Two electrons in an oblate quantum dot

Two electrons in a trap with frequencies 1, 1 and 1.5 have the relative Hamiltonian H = p² + ¼[x² + y² + 2.25z²] + λ/r on ℝ³, in oscillator units, with λ = 2. E₁ ≤ E₂ ≤ … are its singlet levels that are even in z, with angular momentum 2 about that axis.

Bounds, including ρ, are rounded outwards (lower ones down, upper ones up). Gaps come from the printed numbers.

At λ = 0, the levels 1.5(i + ½) + (j + 1), with i even and j = 2, 4, …, begin with 3.75 at (0, 2), 5.75 at (0, 4), 6.75 at (2, 2), 7.75 at (0, 6) and 8.75 at (2, 4). The tangent 2/r ≥ 3/2.72 − r²/2.72³ takes 0.1988 off each squared trap frequency, leaving modes 1.4322 and 0.8951. So E₁ ≥ 4.504 from 1.1029 + 0.5 × 1.4322 + 3 × 0.8951 and E₂ ≥ 6.294 from 1.1029 + 0.5 × 1.4322 + 5 × 0.8951.

Trial functions are rᵏ Y(l, m = 2) exp(−0.3r²), with θ the angle from the z axis and |l| ≤ k ≤ D. H sends rᵏ to [l(l + 1) − k(k + 1)]rᵏ⁻² + λrᵏ⁻¹ + (1.2k + 1.8)rᵏ + (−0.11 + 0.3125 cos²θ)rᵏ⁺², and between l = 2, 4 and 6, cos²θ has diagonal 1/7, 31/77, 5/11 and couplings √(4/147) and √(224/4719).

Levels rise with λ, and if Eₙ₊₁ ≥ ρ, a state with mean η < ρ and variance σ² proves Eₙ ≥ η − σ²/(ρ − η). So start from E₅ ≥ 8.75, and raise λ while the Ritz value of E₄ (D = 28) stays under that.
λ | Ritz values just below η | η − σ²/(ρ − η) | from here on
2 | 4.59, 6.52, 7.46 | 8.4687 − (2.3×10⁻¹⁷)/(8.75 − 8.4687) | E₄ ≥ 8.468

At λ = 2, take ρ = 8.468. On the lowest three Ritz vectors, each negative eigenvalue μ of H − ρ against (H − ρ)² gives one of Lehmann's lower bounds ρ + 1/μ, from E₃ down. E₁'s gap is relative to its Coulomb shift 0.844.
D | functions | E₃ | E₂ | E₁ | σ² for E₁ | gap | time
4 | 4 | [7.12, 7.63] | [6.40, 6.72] | [4.5914, 4.5994] | 0.026 | 0.95% | 7 ms
6 | 9 | [7.415, 7.470] | [6.503, 6.533] | [4.59358, 4.59384] | 0.00094 | 0.031% | 8 ms
8 | 16 | [7.4543, 7.4580] | [6.5204, 6.5220] | [4.5936967, 4.5937031] | 2.4×10⁻⁵ | 0.00076% | 10 ms
12 | 36 | [7.4574643, 7.4574697] | [6.5215482, 6.5215497] | [4.593700423, 4.593700426] | 1.1×10⁻⁸ | 3.6×10⁻⁷% | 20 ms
For E₁ alone, ρ = 6.294 would have served too. E₁'s trial state has weights 0.9764, 0.0231, 0.0005 in l = 2, 4, 6, and under 0.0001 in each other l.